Two electrons in a double well, in one dimension

Two electrons (ħ = m = 1) move in the continuum on the whole line, in the potential v(x) = −2 exp(−(x + 1)²/0.5625) − 2 exp(−(x − 1)²/0.5625). They have the softened Coulomb repulsion w(r) = 0.5/√(r² + 1). E is the lowest singlet, and E′ the lowest triplet.

Bounds, including those on v and orbital energies, are rounded outwards (lower ones down, upper ones up). Gaps come from the printed numbers.

Cutting the line at ±7 with Neumann conditions can only lower E, and v ≥ −0.001 outside. With one or two electrons out there, their repulsion dropped and the rest bounded as below, the energy is at least −1.213 − 0.001 = −1.214 or −2 × 0.001 = −0.002. So a lower bound for |x| < 7 holds on the whole line, up to −1.214.

Inside the cuts, orbitals 1 to 5 have energies of at least −1.213, −0.794, 0.021, 0.042, 0.202. Dropping w gives E ≥ −2 × 1.213 = −2.426.

A preliminary trial state gives E ≤ −2.09. Bazley's inequality w ≥ P[P(w + c)⁻¹P]⁻¹P − c holds for any projection P and shift c > 0. If P keeps the orbital products with energy under the cutoff −2.09 + c, all others stay at or above −2.09, and a finite matrix gives the bound. For the orbitals (1,1) alone, ⟨w⟩ ≈ 0.346 would become 1/2.771 − 0.05 ≈ 0.311 at c = 0.05. The cutoff −2.04 keeps one singlet and gives −2.115. The best trial state's main configurations in the first eight orbitals have these uncertified weights.
orbitals | energy | in that matrix's lowest state | in the best trial state (hard-wall orbitals)
(1,1) | −2 × 1.213 = −2.426 | 1.0000 | 0.9867
(2,2) | −2 × 0.794 = −1.588 | left out | 0.0115
(1,3) | −1.213 + 0.021 = −1.192 | left out | 0.0011
(1,5) | −1.213 + 0.202 = −1.011 | left out | 0.0005
all others | – | under 0.0005 | 0.0002

Rayleigh–Ritz with walls at ±7 gives upper bounds, and gaps are relative to w's effect, 0.335.
c | cutoff | Neumann states | lower | upper | gap | time
0.05 | −2.04 | 1 | −2.115 | −2.079 | 11% | 20 ms
0.7 | −1.39 | 3 | −2.0932 | −2.0885 | 1.4% | 20 ms
1.5 | −0.59 | 11 | −2.09169 | −2.09085 | 0.25% | 30 ms
3 | 0.91 | 32 | −2.09141 | −2.09120 | 0.063% | 30 ms
10 | 7.91 | 152 | −2.0913487 | −2.0913449 | 0.0011% | 40 ms
So −2.0913487 ≤ E ≤ −2.0913449. Removing one electron leaves one electron in [−1.21246, −1.21244], costing 0.8788849 to 0.8789087.

The same method encloses the other state.
state | bound without w (inside the cuts) | main orbitals and weight | lower | upper | minus E
lowest triplet | −2.007 | (1,2), over 99% | −1.7770657 | −1.7770579 | [0.3142792, 0.3142908]

Other repulsions give:
w | E | E′ − E
0.05/√(r² + 1) | [−2.39047, −2.39046] | [0.40734, 0.40737]
0.125/√(r² + 1) | [−2.33925, −2.33924] | [0.39082, 0.39084]
0.25/√(r² + 1) | [−2.25507, −2.25506] | [0.36414, 0.36417]
0.75/√(r² + 1) | [−1.93404, −1.93403] | [0.26926, 0.26929]